The best order of 6 unequal inverse-square repellers in a linear harmonic trap

6 classical particles move on the x axis: 4 of kind A (charge q = 1, trap energy 2x²), 1 of kind B (charge q = 3, trap energy 0.5x²) and 1 of kind C (charge q = 4, trap energy 1.5x²). A pair at distance r adds qq′/r². Find the order in the ground state, and enclose its energy E₀.

Bounds, including the cost of other orders, are rounded outwards (lower ones down, upper ones up), and the closest rival's energy down and its slack up. Percentages come from the printed bounds.

Clusters first. Write each trap energy as kx²/2. The k total 20, so Lagrange's identity bounds the trap energy below by Σ_pairs kk′r²/40, and each pair can be minimized alone.
pair | number | energy | best r | minimum
AA | 6 | (2/5)r² + 1/r² | 1.257 | 1.2649
AB | 4 | (1/10)r² + 3/r² | 2.34 | 1.0954
AC | 4 | (3/10)r² + 4/r² | 1.911 | 2.1909
BC | 1 | (3/40)r² + 12/r² | 3.557 | 1.8974
So E₀ ≥ 22.63. The sum of a triple's three such pair energies has the minimum (certified as below) AAA 4.648 (×4), AAB 3.727 (×6), AAC 6.348 (×6), BAC 5.255 (×4). Each pair lies in 4 triples, and dividing the total by 4 gives E₀ ≥ 25.01. The 15 clusters of 4, divided by 6, give 27.06. The 6 clusters of 5, divided by 4, give 28.88.

In a fixed order each pair energy is convex in x′ − x, so it lies above its tangent at trial positions, a constant force 2qq′/r³. The particles then decouple. With G the net force on one from the others, minimizing kx²/2 − Gx gives E ≥ E_trial − Σ (kx − G)²/(2k) for that whole order. Take BAAAAC at −2.78, −1.25, −0.54, 0.13, 0.81, 2.06. For each later particle, a row gives the distance, the pair energy and the force on that particle.
B₁ | 1.53, 1.2816, 1.675 | 2.24, 0.5979, 0.534 | 2.91, 0.3543, 0.243 | 3.59, 0.2328, 0.13 | 4.84, 0.5123, 0.212
A₂ | 0.71, 1.9837, 5.588 | 1.38, 0.5251, 0.761 | 2.06, 0.2356, 0.229 | 3.31, 0.3651, 0.221
A₃ | 0.67, 2.2277, 6.65 | 1.35, 0.5487, 0.813 | 2.6, 0.5917, 0.455
A₄ | 0.68, 2.1626, 6.361 | 1.93, 1.0739, 1.113
A₅ | 1.25, 2.56, 4.096
particle | G | kx | slack
B₁ | −2.794 | −2.78 | 9.8×10⁻⁵
A₂ | −5.124 | −5 | 0.0019
A₃ | −1.796 | −2.16 | 0.017
A₄ | 0.18 | 0.52 | 0.014
A₅ | 3.437 | 3.24 | 0.0049
C₆ | 6.097 | 6.18 | 0.0011
The rows' pair energies sum to 2.9789 + 3.1095 + 3.3681 + 3.2365 + 2.56, and the trap adds 15.2838. The minimum for BAAAAC is therefore in [30.497, 30.537].

trial for BAAAAC | lower | upper | gap/E₀
equal spacing 1 from −2.8, matched to the equilibrium | −6 | 36 | 138%
equilibrium rounded to 0.1 | 26.7 | 30.8 | 13%
equilibrium rounded to 0.01 | 30.497 | 30.537 | 0.13%
equilibrium rounded to 0.001 | 30.53486 | 30.53504 | 0.00059%
Measured from the final upper bound, the cluster bounds leave 26%, 18%, 11% and 5.4%.

The closest rival, AAAACB, taken at −1.57, −0.84, −0.18, 0.49, 1.61, 3.57, has the unbalanced forces −0.1276, 0.0805, 0.2629, −0.1309, −0.1356, 0.0507, so it can't go below its energy less its slack, 34.285 − 0.018 = 34.267. Certifying all 15 orders (up to reflection) at their equilibria, in interval arithmetic, took 0.02 s.
rank | order | spacings | E, at least
1 | BAAAAC | 1.53, 0.72, 0.66, 0.68, 1.24 | 30.53502
2 | AAAACB | 0.74, 0.66, 0.66, 1.12, 1.97 | 34.28
3 | ACAAAB | 1.02, 1.01, 0.66, 0.71, 1.53 | 36.93
4 | AAACAB | 0.72, 0.66, 0.97, 1.01, 1.57 | 38.45
5 | AACAAB | 0.72, 0.95, 0.96, 0.70, 1.54 | 39.22
6 | ABAAAC | 0.90, 0.95, 0.65, 0.67, 1.23 | 40.14
7 | AAAABC | 0.73, 0.65, 0.64, 0.97, 1.48 | 40.75
8 | AABAAC | 0.70, 0.84, 0.86, 0.66, 1.22 | 43.78
9 | AAABAC | 0.71, 0.64, 0.86, 0.88, 1.22 | 43.97
10 | ABAACA | 0.89, 0.95, 0.65, 0.99, 1.00 | 47.12
11 | AACABA | 0.70, 0.92, 0.95, 0.96, 0.87 | 50.13
12 | AAACBA | 0.71, 0.64, 0.93, 1.32, 0.85 | 50.55
13 | AABACA | 0.69, 0.82, 0.87, 0.99, 0.98 | 51.40
14 | AAABCA | 0.70, 0.62, 0.83, 1.25, 0.96 | 52.61
15 | AABCAA | 0.68, 0.81, 1.22, 0.90, 0.69 | 55.39
The first equilibrium's energy is at most 30.53503. So 30.53502 ≤ E₀ ≤ 30.53503, and the ground state is BAAAAC. Any inequivalent order costs at least 3.7 more, about 12% of E₀.